Magnetization curves of an Ising model on the stuffed kagome lattice, with J₁, J₁′ and J₂

The infinite stuffed kagome lattice consists of the integer points (x, y), of type A where x and y are both even and B elsewhere, with metric R² = x² + xy + y². Each site has a spin σ = ±1, and H = Σ J σᵢσⱼ, counting each pair once, with couplings labelled by symmetry class.

class | R² | example | pairs per site
1 | 1 | (0,0) to (1,0), A–B | 3/2
1′ | 1 | (1,0) to (0,1), B–B | 3/2
2 | 3 | (0,0) to (1,1), A–B | 3/2

Bound the least energy per site E₀ at each magnetization M from 0 to 1, for (J₁, J₁′, J₂) = (10, 4, −1), (−8, 7, 5), (12, 11, −8) and (5, 5, 3).

With spatial averages M = ⟨σ⟩ and C = ⟨σᵢσⱼ⟩, the energy per site is E = (3/2)J₁C₁ + (3/2)J₁′C₁′ + (3/2)J₂C₂. An inequality that holds in every state of a small cluster can be averaged over all the cluster's symmetry images. That makes it a linear constraint on these moments in any configuration, periodic or not. Below, a, b, c, … are the values on a cluster's sites, in order, and brackets give the classes of their pairs. Coexisting domains of two structures attain the chord between their points (M, E). Kanamori's method proves a chord to be E₀ by writing E minus the chord as a sum of nonnegative terms. Overall M = (M_A + 3M_B)/4.

For (10, 4, −1), E = 15C₁ + 6C₁′ − (3/2)C₂. A search of periodic cells suggests these structures, with moments (M_A, M_B, C₁, C₁′, C₂):
I: σ = +1 only where x − y ≡ 0 mod 3 (12-site √3×√3 cell); (−1/3, −1/3, −1/3, −1/3, 1); M = −1/3, E = −17/2
II: σ = −1 only where x − y ≡ 0 mod 3 (12-site √3×√3 cell); (1/3, 1/3, −1/3, −1/3, 1); M = 1/3, E = −17/2
III: σ = −1 on type A and σ = +1 on type B; (−1, 1, −1, 1, −1); M = 1/2, E = −15/2
IV: σ = +1 everywhere; (1, 1, 1, 1, 1); M = 1, E = 39/2

On the triangle a (0,0), b (1,0), c (1,1) [types ABB; ab in class 1; bc in 1′; ac in 2], ⟨(a+b−c)²⟩ = 3 + 2C₁ − 2C₁′ − 2C₂ ≥ 1, as the sum is odd, so L₁ = 1 + C₁ − C₁′ − C₂ ≥ 0.
On the equilateral triangle a (0,0), b (1,0), c (0,1) [types ABB; ab, ac in 1; bc in 1′], (a+b+c)² ≥ 1 gives L₂ = 1 + 2C₁ + C₁′ ≥ 0.
Chord I–II is exact, as E + 17/2 = L₁ + 7L₂ + (1/2)(1 − C₂) ≥ 0.
On (0,0), (1,0) [types AB; in class 1], L₃ = ⟨(1−a)(1−b)⟩ = 1 − M_A − M_B + C₁ ≥ 0.
On (1,0), (0,1) [types BB; in class 1′], L₄ = ⟨(1−a)(1−b)⟩ = 1 − 2M_B + C₁′ ≥ 0.
Chord II–III is exact, as E − (6M − 21/2) = (3/2)L₁ + 6L₂ + (3/2)L₃ + (3/2)L₄ ≥ 0.
Chord III–IV is exact, as E − (54M − 69/2) = (3/2)L₁ + (27/2)L₃ + (15/2)L₄ + 12(1 − M_B) ≥ 0.

So in a field, with energy E − hM, M = 1/3 for 0 < h < 6, M = 1/2 for 6 < h < 54 and M = 1 for h > 54. A linear program at fixed M also bounds E₀, starting from the range that the one-site moments leave each term alone (Fréchet's inequalities). The table gives its bound at the M of II and III as larger clusters are admitted, and the worst gap there, relative to the 99/8 by which III beats a random arrangement with the same M, which has E = 39/8.

M | 1/3 | 1/2 | gap
each term alone (Fréchet) | −25/2 | −15/2 | 32%
plus L on ≤ 3 sites | −17/2 | −15/2 | 0

For (−8, 7, 5), E = −12C₁ + (21/2)C₁′ + (15/2)C₂. The candidates are:
V: σ = +1 only at (0,0), (0,1), (3,1), (0,2), (1,2), with periods (2,2), (−2,4) (12-site √3×√3 cell); (1/3, −1/3, 1/3, −1/3, −1); M = −1/6, E = −15
VI: σ = −1 only at (0,0), (0,1), (3,1), (0,2), (1,2), with periods (2,2), (−2,4) (12-site √3×√3 cell); (−1/3, 1/3, 1/3, −1/3, −1); M = 1/6, E = −15
IV: M = 1, E = 6

On the sites of L₂, (b+c−a)² ≥ 1 gives L₅ = 1 − 2C₁ + C₁′ ≥ 0.
On the sites of L₁, (a+b+c)² ≥ 1 gives L₆ = 1 + C₁ + C₁′ + C₂ ≥ 0.
Chord V–VI is exact, as E + 15 = (15/2)L₅ + 3L₆ + (9/2)(1 + C₂) ≥ 0.
On (0,0), (1,1) [types AB; in class 2], L₇ = ⟨(1−a)(1−b)⟩ = 1 − M_A − M_B + C₂ ≥ 0.
On the sites of L₃, L₈ = ⟨(1+a)(1−b)⟩ = 1 + M_A − M_B − C₁ ≥ 0.
Chord VI–IV is exact, as E − ((126/5)M − 96/5) = (51/10)L₄ + (27/5)L₅ + (15/2)L₇ + (6/5)L₈ ≥ 0.
So M = 1/6 for 0 < h < 126/5 and M = 1 for h > 126/5. At M = 1/6 the linear program's bound, with Fréchet's inequalities always kept, drops from −15 to −24 without L₅. No other single L matters there.

For (12, 11, −8), E = 18C₁ + (33/2)C₁′ − 12C₂. The candidates are:
I: M = −1/3, E = −47/2
II: M = 1/3, E = −47/2
IV: M = 1, E = 45/2

On (1,0), (0,1), (1,1) [types BBB; all pairs in class 1′], (a+b+c)² ≥ 1 gives L₉ = 1 + 3C₁′ ≥ 0.
Chord I–II is exact, as E + 47/2 = 9L₂ + (5/2)L₉ + 12(1 − C₂) ≥ 0.
Chord II–IV is exact, as E − (69M − 93/2) = (3/4)L₁ + (69/4)L₃ + (69/4)L₄ + (45/4)(1 − C₂) ≥ 0.
So M = 1/3 for 0 < h < 69 and M = 1 for h > 69.

For (5, 5, 3), E = (15/2)C₁ + (15/2)C₁′ + (9/2)C₂. The candidates are:
VII: σ = −1 only where y ≡ 0 mod 2 (4-site cell); (−1, 1/3, −1/3, −1/3, −1/3); M = 0, E = −13/2
III: M = 1/2, E = −9/2
IV: M = 1, E = 39/2

On the rhombus a (0,0), b (1,0), c (0,1), d (1,1) [types ABBB; ab, ac in 1; bc, bd, cd in 1′; ad in 2], ⟨(a+b+c+d−1)²⟩ = 5 − 2M_A − 6M_B + 4C₁ + 6C₁′ + 2C₂ ≥ 1, so L₁₀ = 2 − M_A − 3M_B + 2C₁ + 3C₁′ + C₂ ≥ 0.
Chord VII–III is exact, as E − (4M − 13/2) = L₂ + (7/2)L₆ + L₁₀ ≥ 0.
Chord III–IV is exact, as E − (48M − 57/2) = (15/2)L₃ + (15/2)L₄ + (9/2)L₇ + 9(1 − M_B) ≥ 0.
So M = 0 for 0 < h < 4, M = 1/2 for 4 < h < 48 and M = 1 for h > 48.

The searches whose results were kept took under 0.01 s, with candidate clusters and inequalities already listed.